Weighted clusters for the transverse-field Ising antiferromagnet on a six-coordinated trigonal net, J = (0.5, 1), h = 0.8

Spins 1/2 with Pauli matrices X, Y, Z sit on an infinite six-coordinated trigonal net. Its 3D cell has three sites (A1 to A3), and A2(−1,−1,0) is A2 shifted by (−1,−1,0) cells. Each cell's nine bonds form two symmetry classes:
class 1, J₁ = 0.5: A1–A2, A1–A2(−1,−1,0), A1–A3, A1–A3(−1,0,0), A2–A3, A2–A3(0,1,0) (making sheets)
class 2, J₂ = 1: A1–A2(−1,0,1), A1–A3(0,1,−1), A2–A3(1,1,1) (making chains)
H = Σ J ZᵢZⱼ − h Σ Xᵢ counts each bond once, with h = 0.8. Bound the ground-state energy per site, e.

Bounds are rounded outwards (lower ones down, upper ones up). Unless stated otherwise, gaps and percentages come from the printed numbers.

Let z₁, z₂ be the means of ⟨ZZ⟩ over each class and x that of ⟨X⟩ over the sites. Then e = z₁ + z₂ − 0.8 x. A site's X term anticommutes with its half of its bonds, of norm 2. Their squares add, so e ≥ −√(0.8² + 2²) ≥ −2.1541.

Any state bounds e from above. These repeat a unit along the given cell vectors, perhaps with commuting or disjoint gates on top, so that interval arithmetic can evaluate them on the infinite lattice.
optimized unit | repeated by | e ≤
twelve unentangled spins | (1,2,0) (1,0,1) (1,0,−1) | −1.4609
six spins with 18 commuting gates exp(−iθSᶻSᶻ), one a bond, in local axes | (1,1,−1) (1,0,0) (0,1,1) | −1.4590
one 12-site cluster | (1,2,−2) (1,0,0) (0,1,1) | −1.4584
one 12-site cluster joined by two 4-site gates | (1,2,2) (1,0,0) (0,1,−1) | −1.4586

For Anderson's cluster bound, spread one cell's total couplings, 3 for z₁, 3 for z₂ and −2.4 for x, over the matching terms in a cluster, to make an operator W. Averaged over its symmetry copies, ⟨W⟩ = 3e in the ground state, so e ≥ λ/3 for its lowest eigenvalue λ. The weights can be tuned, and other terms added with weights that cancel over equivalent places, since neither changes that average. These are six of 47 clusters tried with tuned weights, each the best trade-off of bound and simplicity in its size range, except IV, picked as a weaker contrast:
I, a class-1 bond with three of its nine neighbours: A1, A2, A3, A3(0,1,0), A1(1,0,−1)
II, A1 with its six neighbours: A1, A2, A3(−1,0,0), A3, A2(−1,−1,0), A2(−1,0,1), A3(0,1,−1)
III, A1 with its six neighbours and two further sites: A1, A2, A3(−1,0,0), A3, A2(−1,−1,0), A2(−1,0,1), A3(0,1,−1), A3(0,0,1), A2(−1,−1,−1)
IV, a class-1 triangle with three of its twelve neighbours and three further sites: A1, A2, A3, A1(1,0,0), A3(0,1,0), A2(−1,−1,0), A1(0,0,1), A2(0,0,1), A3(0,0,1)
V, a class-1 bond with its nine neighbours: A1, A2, A3, A3(0,1,0), A1(1,1,0), A2(−1,−1,0), A3(−1,0,0), A3(0,1,−1), A1(1,0,−1), A2(−1,0,1), A3(1,1,1)
VI, a class-1 triangle with six of its twelve neighbours and three further sites: A1, A2, A3, A1(1,0,0), A3(0,1,0), A2(−1,−1,0), A2(0,−1,0), A3(−1,0,0), A1(1,1,0), A1(0,0,1), A2(0,0,1), A3(0,0,1)

The table has certified lower bounds on e, with the number of free weights in brackets. The gap is from a row's best bound to the best trial state's energy, relative to that energy's magnitude, 1.4609.
cluster | sites | bonds by class | equal weights | tuned weights | added pair terms | added three-site terms | gap | seconds
I | 5 | 4+1 | −1.8267 | −1.5609 (7) | −1.5548 (13) | −1.5510 (19) | 6.2% | 0.1
II | 7 | 6+2 | −1.7234 | −1.5111 (5) | −1.5068 (9) | −1.5020 (13) | 2.8% | 0.2
III | 9 | 6+4 | −1.6130 | −1.5088 (7) | −1.5025 (19) | −1.4996 (44) | 2.6% | 2
IV | 9 | 9+3 | −1.7164 | −1.5461 (4) | −1.5444 (11) | −1.5430 (30) | 5.6% | 1
V | 11 | 9+4 | −1.6823 | −1.5014 (21) | −1.4972 (103) | not run | 2.5% | 21
VI | 12 | 15+3 | −1.6832 | −1.5357 (7) | −1.5343 (27) | not run | 5.0% | 22
On V, tuned weights close 82% of the gap from −1.6823 and added pair terms 1.9%. The 7 sites of II beat the 9 of IV by 0.041.

Number the sites of II from 1 to 7. Each row's terms share its weight evenly.
for | terms | equal weight | mean in a ground state of that W | tuned weight
z₁ | 1–2, 1–3 | 1 | −0.412 | 1.04
z₁ | 1–4, 1–5 | 1 | −0.412 | 1.05
z₁ | 2–4, 3–5 | 1 | −0.089 | 0.91
z₂ | 1–6, 1–7 | 3 | −0.964 | 3
x | 1 | −12/35 | 0.123 | −1.48
x | 2, 3 | −24/35 | 0.839 | −0.02
x | 4, 5 | −24/35 | 0.839 | −0.02
x | 6, 7 | −24/35 | 0.250 | −0.88
Equal weights let x be 0.123 on site 1 but 0.839 on the equivalent site 4. Tuning gives these two terms the weights −1.5 and −0.010, and both means become 0.453 in a mixture of the tuned W's lowest states. With these rounded weights, interval Cholesky factorization proves W ≥ −4.5350, so e ≥ −1.5117. The table's −1.5111 comes from a separate certificate, with the weights tuned to seven decimals.

That optimum still tells apart operators that the lattice makes equivalent. Added terms equalize the sets (a) and (b) in turn.
set | added terms | mean just before its turn | weight
(a) | Y₁Y₂, Y₁Y₃ | 0.041 | −0.079
(a) | Y₁Y₄, Y₁Y₅ | 0.041 | −0.079
(a) | Y₂Y₄, Y₃Y₅ | 0.650 | 0.158
(b) | X₁X₂, X₁X₃ | 0.183 | 0.076
(b) | X₁X₄, X₁X₅ | 0.183 | 0.075
(b) | X₂X₄, X₃X₅ | 0.081 | −0.151
The eight earlier weights are now 1.036, 1.036, 0.928, 3, −1.477, −0.045, −0.045, −0.833. With this rounding, W ≥ −4.5205, so e ≥ −1.5069, a gain of 0.0048. With unrounded weights, the two steps bring 39% and 61% of the gain. The table's −1.5068 comes from a separate certificate, with the weights tuned to seven decimals.

The best lower bound is the table's entry for V with added pair terms, whose certificate isn't printed. So −1.4972 ≤ e ≤ −1.4609. Diagonalizing 12 sites with periods (2,0,0) (1,2,0) (0,0,1) gives an uncertified −1.1137, which the upper bound rules out for the infinite lattice.
uncertified mean | optimum of cluster V | best trial state | difference × coefficient in e
z₁ | −0.3180 | −0.3134 | 0.0046
z₂ | −0.8477 | −0.8948 | −0.0471
x | 0.4143 | 0.3160 | 0.0786
The last column adds up to 0.0361, which differs from cluster V's gap of 0.0363 owing to rounding.

Retuning cluster V, without added terms, at other values of h gives these bounds, beside its uncertified means:
h | e ≥ | z₁ | z₂ | x
0.2 | −1.3428 | −0.33 | −0.99 | 0.10
0.4 | −1.3730 | −0.33 | −0.96 | 0.21
0.6 | −1.4259 | −0.33 | −0.91 | 0.32
1 | −1.5972 | −0.31 | −0.76 | 0.53
1.2 | −1.7106 | −0.29 | −0.69 | 0.61
1.6 | −1.9799 | −0.26 | −0.55 | 0.73
Used as a trial state at another h, the original ground state has energy e + (−x)(h − 0.8), which can't be below that row's bound. Since e ≤ −1.4609, h = 1.2 gives x ≤ (−1.7106 + 1.4609)/(−0.4) ≤ 0.625 and h = 0.4 gives x ≥ (−1.3730 + 1.4609)/0.4 ≥ 0.219.